A lower bound worked in full for the chloromethyl radical (H₂CCl), (3e, 3o)

The model geometry is planar C2v, with these bond lengths in Å: C–Cl 1.70; each C–H 1.09. Angle: H1–C–H2 124°. H is the Coulomb Hamiltonian of 3 electrons in the 3 natural orbitals of a ²B₁ CASSCF/cc-pVDZ solution, with 11 inner orbitals (6 a₁, 2 b₁, 3 b₂) kept full.

Orbitals (C2v labels; main atomic weights):
1 (a₁): σ(C–Cl); Cl 3p 60%, C 2p 27%
2 (b₁): C 2pπ
3 (a₁): σ*(C–Cl); Cl 3p 36%, C 2p 33%

With E_pq = Σ_σ a†_pσ a_qσ, and leaving out the constant energy of the nuclei and inner orbitals, H = Σ h_pq E_pq + ½ Σ (pq|rs)(E_pq E_rs − δ_qr E_ps). The integrals below, rounded to whole millihartrees (mEh), define this finite model, whose lower bounds say nothing about the continuum. Those not related to them by permutation symmetry are zero.
h₁₁ = −1658, h₂₂ = −1175, h₃₃ = −997, h₁₃ = −135
(11|11) = 573, (22|22) = 524, (33|33) = 595, (11|22) = 410, (11|33) = 561, (22|33) = 455
(12|12) = 24, (13|13) = 147, (23|23) = 29
(11|13) = 35, (12|23) = 23, (13|22) = 115, (13|33) = 72

Enclose its lowest doublet energy E by a trial state and a certificate short enough to check.

Energy bounds are rounded outwards (lower ones down, upper ones up), and floors on eigenvalues and the certificate's constant are rounded down. Gaps come from the printed energies.

The determinant Φ with occupations |210⟩ has E₀ = 2h₁₁ + h₂₂ + (11|11) + 2(11|22) − (12|12) = −3122. These orthogonal functions have its spin:
E₃₁²Φ/2, with coupling to Φ (13|13) = 147, lies −2h₁₁ + 2h₃₃ − (11|11) + (33|33) − 2(11|22) + 2(22|33) + (12|12) − (23|23) = 1429 above it
E₂₁E₃₂Φ, with squared norm 2 and coupling to Φ −h₁₃ − (11|13) + 2(12|23) − (13|22) = 31
On Φ and these, H − E₀ has the lower triangle [0; 147, 1429; 31, −75, 1308]. The coefficients 1, −0.1, −0.03 give E ≤ −3122 − 16.2428/1.0118 ≤ −3138.05. Full CI, which is numerically exact, gives E ≤ −3138.520, so the correlation energy E₀ − E is 16.520 mEh.

On 3 electrons, H is a sum over pairs of K = (h + h′)/2 + v, where h and h′ act on the pair's two electrons and v is their repulsion. A doublet has on average 1.5 singlet and 1.5 triplet pairs. Each costs at least K's lowest eigenvalue for its spin (the D condition). The normalized pair 11 has 2×(−1658)/2 + 573 = −1085.0, and 12 has (−1658 − 1175)/2 + 410 ± 24. Here are K's blocks, as rounded lower triangles, each with a floor on its eigenvalues that was proved by exact elimination.
Singlet 11, 13, 22, 33: [−1085.0; −46.0, −619.5; 24.0, 32.5, −651.0; 147.0, 6.4, 29.0, −402.0] ≥ −1120.5
Singlet 12, 23: [−982.5; 70.5, −602.0] ≥ −995.2
Triplet 12, 23: [−1030.5; −24.5, −660.0] ≥ −1032.2
Triplet 13: −913.5
So E ≥ −1.5×1120.5 − 1.5×1032.2 ≥ −3229.1, a gap of 548% of the correlation energy.

Holes give the Q condition. The full shell has the Fock elements F₁₁ = −1658 + 573 + 2×410 − 24 + 2×561 − 147 = 686, F₂₂ = −1175 + 524 + 2×410 − 24 + 2×455 − 29 = 1026, F₃₃ = −997 + 595 + 2×561 − 147 + 2×455 − 29 = 1454 and F₁₃ = 179, and the energy tr(h + F) = −664. Its 3 holes have −F for h and the same repulsion, and form 1.5 singlet and 1.5 triplet pairs.
Singlet 11, 13, 22, 33: [−113.0; −77.1, −362.0; 24.0, 32.5, −502.0; 147.0, −24.7, 29.0, −859.0] ≥ −888.8
Singlet 12, 23: [−422.0; 48.5, −756.0] ≥ −763.0
Triplet 12, 23: [−470.0; −2.5, −814.0] ≥ −814.1
Triplet 13: −656.0
So E ≥ −664 − 1.5×888.8 − 1.5×814.1 ≥ −3218.4, a gap of 484%.

Subtracting squares first does better. Let γ_pq = ⟨E_pq⟩ and Γ_pq,rs = Σ_στ ⟨a†_pσ a†_qτ a_sτ a_rσ⟩ = Γ_qp,sr = Γ_rs,pq in a real state, so that ⟨H⟩ = Σ h_pq γ_pq + ½ Σ (pr|qs) Γ_pq,rs. ‖B‖² is ⟨B†B⟩ summed over any spin components, P†_pq = a†_p↑a†_q↓ + a†_q↑a†_p↓ (one term if p = q), and σ_pq = a†_p σ a_q with Pauli's matrices.
s₁ = ‖P†₁₃ − 0.23P†₁₁ − 0.02P†₃₃‖² = 2.0533 − 1.0529γ₁₁ − 1.0004γ₃₃ + 0.5γ₁₃ + 0.02645Γ₁₁,₁₁ + Γ₁₃,₁₃ + Γ₁₃,₃₁ + 0.0002Γ₃₃,₃₃ − 0.46Γ₁₁,₁₃ + 0.0046Γ₁₁,₃₃ − 0.04Γ₁₃,₃₃
s₂ = ‖σ₁₃ − 0.1σ₃₁ − 0.06σ₂₂‖² = 0.03γ₁₁ + 0.0108γ₂₂ + 3γ₃₃ − 2.02Γ₁₃,₁₃ − 1.01Γ₁₃,₃₁ − 0.0108Γ₂₂,₂₂ + 0.6Γ₁₁,₃₃ + 0.216Γ₁₂,₂₃ + 0.108Γ₁₂,₃₂
s₃ = ‖P†₁₁ + 0.4P†₂₂ + 0.1P†₃₃‖² = 1.17 − γ₁₁ − 0.16γ₂₂ − 0.01γ₃₃ + 0.5Γ₁₁,₁₁ + 0.08Γ₂₂,₂₂ + 0.005Γ₃₃,₃₃ + 0.4Γ₁₁,₂₂ + 0.1Γ₁₁,₃₃ + 0.04Γ₂₂,₃₃
s₄ = ‖P†₁₁ + 0.23P†₁₃ + 0.1P†₃₃‖² = 1.1158 − 1.0529γ₁₁ − 0.0629γ₃₃ − 0.506γ₁₃ + 0.5Γ₁₁,₁₁ + 0.0529Γ₁₃,₁₃ + 0.0529Γ₁₃,₃₁ + 0.005Γ₃₃,₃₃ + 0.46Γ₁₁,₁₃ + 0.1Γ₁₁,₃₃ + 0.046Γ₁₃,₃₃

In ⟨H⟩ − 343.6s₁ − 207.2s₂ − 51.1s₃ − 57.4s₄, these coefficients change:
constant: −2.0533×343.6 − 1.17×51.1 − 1.1158×57.4 ≥ −829.35
γ₁₁: −1658 + 1.0529×343.6 − 0.03×207.2 + 51.1 + 1.0529×57.4 ≈ −1190.9
γ₂₂: −1175 − 0.0108×207.2 + 0.16×51.1 ≈ −1169.06
γ₃₃: −997 + 1.0004×343.6 − 3×207.2 + 0.01×51.1 + 0.0629×57.4 ≈ −1270.74
γ₁₃: −270 − 0.5×343.6 + 0.506×57.4 ≈ −412.76
Γ₁₁,₁₁: 286.5 − 0.02645×343.6 − 0.5×51.1 − 0.5×57.4 ≈ 223.16
Γ₁₃,₁₃: 561 − 343.6 + 2.02×207.2 − 0.0529×57.4 ≈ 632.91
Γ₁₃,₃₁: 147 − 343.6 + 1.01×207.2 − 0.0529×57.4 ≈ 9.64
Γ₂₂,₂₂: 262 + 0.0108×207.2 − 0.08×51.1 ≈ 260.15
Γ₃₃,₃₃: 297.5 − 0.0002×343.6 − 0.005×51.1 − 0.005×57.4 ≈ 296.89
Γ₁₁,₁₃: 70 + 0.46×343.6 − 0.46×57.4 ≈ 201.65
Γ₁₁,₂₂: 24 − 0.4×51.1 = 3.56
Γ₁₁,₃₃: 147 − 0.0046×343.6 − 0.6×207.2 − 0.1×51.1 − 0.1×57.4 ≈ 10.25
Γ₁₂,₂₃: 46 − 0.216×207.2 ≈ 1.24
Γ₁₂,₃₂: 230 − 0.108×207.2 ≈ 207.62
Γ₁₃,₃₃: 144 + 0.04×343.6 − 0.046×57.4 ≈ 155.1
Γ₂₂,₃₃: 29 − 0.04×51.1 ≈ 26.96
Sharing each, unrounded, among its equal moments gives new integrals, and a new K.
Singlet 11, 13, 22, 33: [−744.58; −3.34, −588.28; 3.56, 32.53, −648.76; 10.25, −36.26, 26.96, −676.96] ≥ −746.15
Singlet 12, 23: [−745.98; 1.24, −735.90] ≥ −746.14
Triplet 12, 23: [−793.98; 0.00, −793.90] ≥ −793.99
Triplet 13: at least −607.56
So E ≥ −829.35 − 1.5×746.15 − 1.5×793.99 = −3139.56, a gap of 6.3%, and with the short trial state −3139.56 ≤ E ≤ −3138.05.

What each square buys, with the weights optimized afresh each time:
square | E ≥ with those up to it | E ≥ with all but it
s₁ | −3167.2 | −3220.0
s₂ | −3145.8 | −3167.2
s₃ | −3141.0 | −3145.7
s₄ | −3139.6 | −3141.0

A semidefinite program over all squares of aa, a†a† and a†a (DQG) certifies −3139.037 (a gap of 3.1%, in 0.05 s). Adding T1 and T2′, the sums of two squares of cubic operators whose three-electron terms cancel, gives −3138.521 (exact but for rounding).